A bulk exciton with Rashba coupling in both bands

In effective atomic units, H = ½p² + 0.75(σ_xp_y − σ_yp_x) + 0.1(τ_xp_y − τ_yp_x) − 1/r describes the relative motion at zero total momentum, with Pauli matrices σ and τ for the two carriers and no exchange. Enclose E, the lowest level with J_z = L_z + (σ_z + τ_z)/2 = 0, even parity under x → −x combined with σ_xτ_x and odd parity in z, in the 3D continuum.

Bounds are rounded outwards (lower ones down, upper ones up). Gaps and percentages come from the printed numbers.

The mirror parity makes the two helicities equal, so the couplings add. Without the attraction, H₀ has in this sector the lowest band ½p² − √((0.85p_y)² + (0.85p_x)²). Its minimum is at |p| = 0.85, where the energy is E₀ = −0.85²/2 = −0.36125. Below, a label (m, spin) stands for its normalized projection on the mirror sector.

Absorbing the coupling into a matrix gauge field costs at most (0.7225 + 0.7225)/2, so the diamagnetic inequality in z > 0 gives E ≥ −0.125 − 0.7225 = −0.8475. Giving 0.185p² to the attraction puts its lowest level in this sector, n = 2, at −0.125/0.37. Then the band of H₀ − 0.185p² starts at −0.85²/1.26 = −289/504. Together, E ≥ −0.9113. From above, the trial function r e^(−λr) with nℓ, m, spin = 2p, 0, ↑↓ has ⟨H⟩ = 0.5λ² − 0.5λ, and λ = 0.5 gives E ≤ −0.125.

To prove E ≥ ε, show that H − ε has no negative eigenvalue. For a share t of the kinetic energy, write H − ε = [t(p² + λ²)/2 − 1/r] + W. The bracket is diagonal in the Sturmians, which are Coulomb functions with the common exponent λ and ⟨1/r⟩ = 1. Its entries are tλn − 1, with n = radial nodes + ℓ + 1, so only the first few are negative. If W ≥ 0, then W ≥ WP(PWP)⁻¹PW for any projector P (Aronszajn), and with P on a few Sturmians that leaves a finite matrix. For one function φ, with w = ⟨s, Wφ⟩ on each Sturmian s, the determinant changes sign, so that one negative eigenvalue is lifted, if ⟨φ, Wφ⟩ + Σw²/(tλn − 1) < 0. Sturmians left out of a table have w = 0.

Take t = 0.32, λ = 1.2 and ε = −0.77. Then the band of H₀ − 0.16p² starts at −0.85²/1.36 = −0.53125. That is at least ε + tλ²/2 = −0.5396, so W ≥ 0. For the single Sturmian φ with nℓ, m, spin = 2p, 0, ↑↓,
  Wφ = [1.632/r + 0.05 + 0.75(σ_xp_y − σ_yp_x) + 0.1(τ_xp_y − τ_yp_x)]φ.
The table has each operator's element between s and φ at λ = 1. By scaling, w is their sum with the weights 0.05/1.2 ≈ 0.041667, 0.75 and 0.1, plus 1.632 for s = φ.
s (nℓ, m, spin) | overlap | σ_xp_y − σ_yp_x | τ_xp_y − τ_yp_x | w | tλn − 1 | w²/(tλn − 1)
2p, 0, ↑↓ | 2 | 0 | 0 | 1.715 | −0.232 | −12.68
3p, 0, ↑↓ | −1 | 0 | 0 | −0.04167 | 0.152 | 0.011
3d, 1, ↓↓ | 0 | −√2 | −√2 | −1.202 | 0.152 | 9.505
The last column and ⟨φ, Wφ⟩ = 1.715 add up to −1.4 < 0. That lifts the bracket's only negative entry, so E ≥ −0.77.

Now P takes all Sturmians with n ≤ N. The upper bound is Rayleigh–Ritz's in the same shells, with its own λ, and both are checked in interval arithmetic.
N | functions | λ | t | lower | upper | gap/binding | seconds, given λ
2 | 1 | 1.3 | 0.3 | −0.77 | −0.12 | 3.4 | 0.008
3 | 3 | 1.2 | 0.26 | −0.68 | −0.41 | 1.4 | 0.008
4 | 6 | 1.1 | 0.24 | −0.621 | −0.488 | 0.70 | 0.008
6 | 15 | 1.1 | 0.194 | −0.566 | −0.539 | 0.14 | 0.01
8 | 28 | 1.1 | 0.18 | −0.5526 | −0.5483 | 0.023 | 0.009
11 | 55 | 1.1 | 0.18 | −0.550166 | −0.549987 | 9.5e-4 | 0.01
15 | 105 | 1.1 | 0.18 | −0.55007578 | −0.5500736 | 1.2e-5 | 0.02
21 | 210 | 1.1 | 0.18 | −0.5500748115 | −0.5500748094 | 1.1e-8 | 0.04
The binding energy obeys 0.1888248094 ≤ E₀ − E ≤ 0.1888248115, and relative gaps use its lower end. The earlier lower bounds fall short of the best upper one by 158% (diamagnetic inequality), 191% (shared kinetic energy) and 116% (one-function projection).

Perturbation theory from −1/8 adds −0.7225 (ℓ = 2) at second order. Its total, −0.848, is below the best lower bound by 158% of the binding energy.

Keeping only the lowest angular momenta, at N = 15 and the same λ, with t searched afresh:
max ℓ | its weight in ψ at N = 21 (uncertified) | lower | upper
1 | 0.2777 | −0.77 | −0.12
2 | 0.3388 | −0.68 | −0.42
3 | 0.1936 | −0.621 | −0.495
4 | 0.1119 | −0.585 | −0.529
5 | 0.0459 | −0.566 | −0.5413

The best Ritz function's moments (uncertified), with the first trial's in brackets, are ⟨1/r⟩ ≈ 0.341 (0.250), ⟨r⟩ ≈ 3.65 (5.00), ⟨σ_xp_y − σ_yp_x⟩ ≈ −0.893 (0), ⟨τ_xp_y − τ_yp_x⟩ ≈ −0.893 (0) and ⟨σ·τ⟩ ≈ 1.00 (1.00).

Varying a factor on the coupling:
factor | E₀ | binding at least | at most
0.3 | −0.03251 | 0.14513 | 0.14514
0.7 | −0.1770 | 0.17496 | 0.17497
1 | −0.36125 | 0.18882 | 0.18883
1.4 | −0.7081 | 0.20014 | 0.20015

The sector's lowest level of H + g(σ_xp_y − σ_yp_x) is concave in g, and its slope is the mean ⟨σ_xp_y − σ_yp_x⟩. So the chords between lower bounds at ±g and E ≤ −0.5500748094 enclose that mean.
g | lower at g | lower at −g | mean ≥ | ≤
0.2 | −0.7474686680 | −0.3897332022 | −0.99 | −0.80
0.02 | −0.5681291889 | −0.5323912319 | −0.903 | −0.884
0.002 | −0.5518635455 | −0.5482897855 | −0.8944 | −0.8925